Exactly solvable pieces for the spin-1/2 Heisenberg model on a 1/4-depleted simple cubic lattice, J = (1, 1, 1, 1)

Spins 1/2 sit on an infinite simple cubic lattice with 1/4 of its sites removed. Its 3D cell has three sites (A1, A2, B), and A1(1,0,0) is A1 shifted by (1,0,0) cells. Each cell's seven bonds form four symmetry classes:
class 1, J₁ = 1: A1–A1(1,0,0), A2–A2(1,0,0) (making chains)
class 2, J₂ = 1: B–B(1,0,0) (making chains)
class 3, J₃ = 1: A1–A2, A1–A2(0,−1,0) (making chains)
class 4, J₄ = 1: A1–B(0,0,1), A2–B (making three-site paths)
H = Σ J Sᵢ·Sⱼ counts each bond once, with ħ = 1. Bound the ground-state energy per site, e.

Decimal bounds are rounded outwards (lower ones down, upper ones up). Gaps and percentages come from the printed numbers.

Let cₖ be the mean of ⟨S·S⟩ over class k. The classes have 2/3, 1/3, 2/3 and 2/3 bonds per site, so e = (2/3)c₁ + (1/3)c₂ + (2/3)c₃ + (2/3)c₄. An operator inequality on a small piece, averaged over its symmetry copies, constrains c₁, c₂, c₃ and c₄ in any state. Minimizing e under such constraints gives a lower bound. A piece's sites are numbered as listed, and a sum of spins shares its letter with its quantum number.

Single bonds allow −3/4 ≤ c₁, c₂, c₃, c₄ ≤ 1/4, so e ≥ −7/4, with the optimum c = (−3/4, −3/4, −3/4, −3/4).

Stars.
(a) On the four-arm star {B, A2, A1(0,0,−1), B(1,0,0), B(−1,0,0)}, K = S₂+S₃+S₄+S₅ and T = S₁+K give S₁·K = (1/2)T(T+1) − (1/2)K(K+1) − 3/8, with minimum −3/2 at (K, T) = (2, 3/2) (next −1 at (1, 1/2), then 0 at (0, 1/2)). Its bonds 1–4, 1–5 (class 2) and 1–2, 1–3 (class 4) give 2c₂ + 2c₄ ≥ −3/2, which the last optimum's −3 violates.
(b) On the five-arm star {A1, A2, A1(1,0,0), A1(−1,0,0), A2(0,−1,0), B(0,0,1)}, K = S₂+…+S₆ and T = S₁+K give S₁·K = (1/2)T(T+1) − (1/2)K(K+1) − 3/8, with minimum −7/4 at (K, T) = (5/2, 2) (next −5/4 at (3/2, 1), then −3/4 at (1/2, 0)). Its bonds 1–3, 1–4 (class 1), 1–2, 1–5 (class 3) and 1–6 (class 4) give 2c₁ + 2c₃ + c₄ ≥ −7/4, which the last optimum's −15/4 violates.
By (a) and (b), e = (1/6)(2c₂ + 2c₄) + (1/3)(2c₁ + 2c₃ + c₄) ≥ −1/4 − 7/12 = −5/6, now at c = (−1/4, −1/4, −3/8, −1/2).

Complete multipartite pieces.
(c) On the square {A1, A2(1,0,0), A2, A1(1,0,0)} (opposite corners first), K = S₁+S₂, L = S₃+S₄ and T = K+L give K·L = (1/2)T(T+1) − (1/2)L(L+1) − (1/2)K(K+1), with minimum −2 at (K, L, T) = (1, 1, 0) (next −1 at (1, 1, 1)). Its bonds 1–4, 2–3 (class 1) and 1–3, 2–4 (class 3) give 2c₁ + 2c₃ ≥ −2, which the last optimum's −5/4 satisfies.
They gain nothing, as c = (−1/4, −1/4, −3/8, −1/2) still satisfies both inequalities kept for these pieces. The other is c₁ + c₂ + 2c₄ ≥ −2, from equal weights on the square {A1, B(1,0,1), A1(1,0,0), B(0,0,1)} (opposite corners first).

Trial states give upper bounds.
Put A2 down and A1 and B up, reversing with each step along the first or third axis. Then 2 of 2, 1 of 1, 2 of 2 and 2 of 2 bonds are antiparallel, so c = (−1/4, −1/4, −1/4, −1/4) and e ≤ −7/12 < −0.5833.
On each antiparallel bond, with i up and j down, now apply exp(−2iθ SˣᵢSʸⱼ), and write s = sin θ, u = cos θ. These gates commute, and a partner of spin S shortens a site's mean spin by u^(2S). Summing 2S over a site's partners gives m = 5 (A1, A2) and 4 (B). With g = uᵐ⁻¹, a gated bond's ⟨S·S⟩ is multiplied by gᵢgⱼ + s(gᵢ + gⱼ):
  c₁ = −(1/4)u⁸ − (1/2)su⁴
  c₂ = −(1/4)u⁶ − (1/2)su³
  c₃ = −(1/4)u⁸ − (1/2)su⁴
  c₄ = −(1/4)u⁷ − (1/4)su³ − (1/4)su⁴
At s = 0.23, c ≈ (−0.30431, −0.31838, −0.30431, −0.31127) and e ≤ −0.7193.

Each row keeps the pieces above it, except in the last column. Gaps run from the exact fractions above to the −0.7193 of the gated state, relative to its magnitude.
pieces added | inequalities kept for these pieces (the strongest for each left side) | e ≥ | gap | e ≥ from these and single bonds
single bonds | 8 | −1.7500 | 143% | −1.7500
stars | 18 | −0.8334 | 16% | −0.8334
complete multipartite pieces | 2 | −0.8334 | 16% | −1.2500
The last column also rests on:
  for complete multipartite pieces, e = (1/3)c₃ + (1/6)(2c₁ + 2c₃) + (1/3)(c₁ + c₂ + 2c₄) ≥ −1/4 − 1/3 − 2/3 = −5/4
Of the inequalities kept in all rows together, 16 aren't printed above, as no bound in the table needs them.

So −0.8334 ≤ e ≤ −0.7193. The gated state leaves slack 0.2407 in (a) and 0.2215 in (b). Multiplied by 1/6 and 1/3, that is 35% and 65% of the gap of 0.1141.

Varying J₄ alone also uses:
  2c₄ ≥ −1, from equal weights on the two-arm star {B, A2, A1(0,0,−1)}
  2c₂ ≥ −1, from equal weights on the two-arm star {B, B(1,0,0), B(−1,0,0)}
  2c₁ + 2c₃ ≥ −3/2, from equal weights on the four-arm star {A1, A2, A1(1,0,0), A1(−1,0,0), A2(0,−1,0)}
The bound is then a broken line:
J₄ | optimal c | e ≥
0 to 1 | (−1/4, −1/2, −1/2, −1/4) | −2/3 − (1/6)J₄
1 to 2 | (−1/4, −1/4, −3/8, −1/2) | −1/2 − (1/3)J₄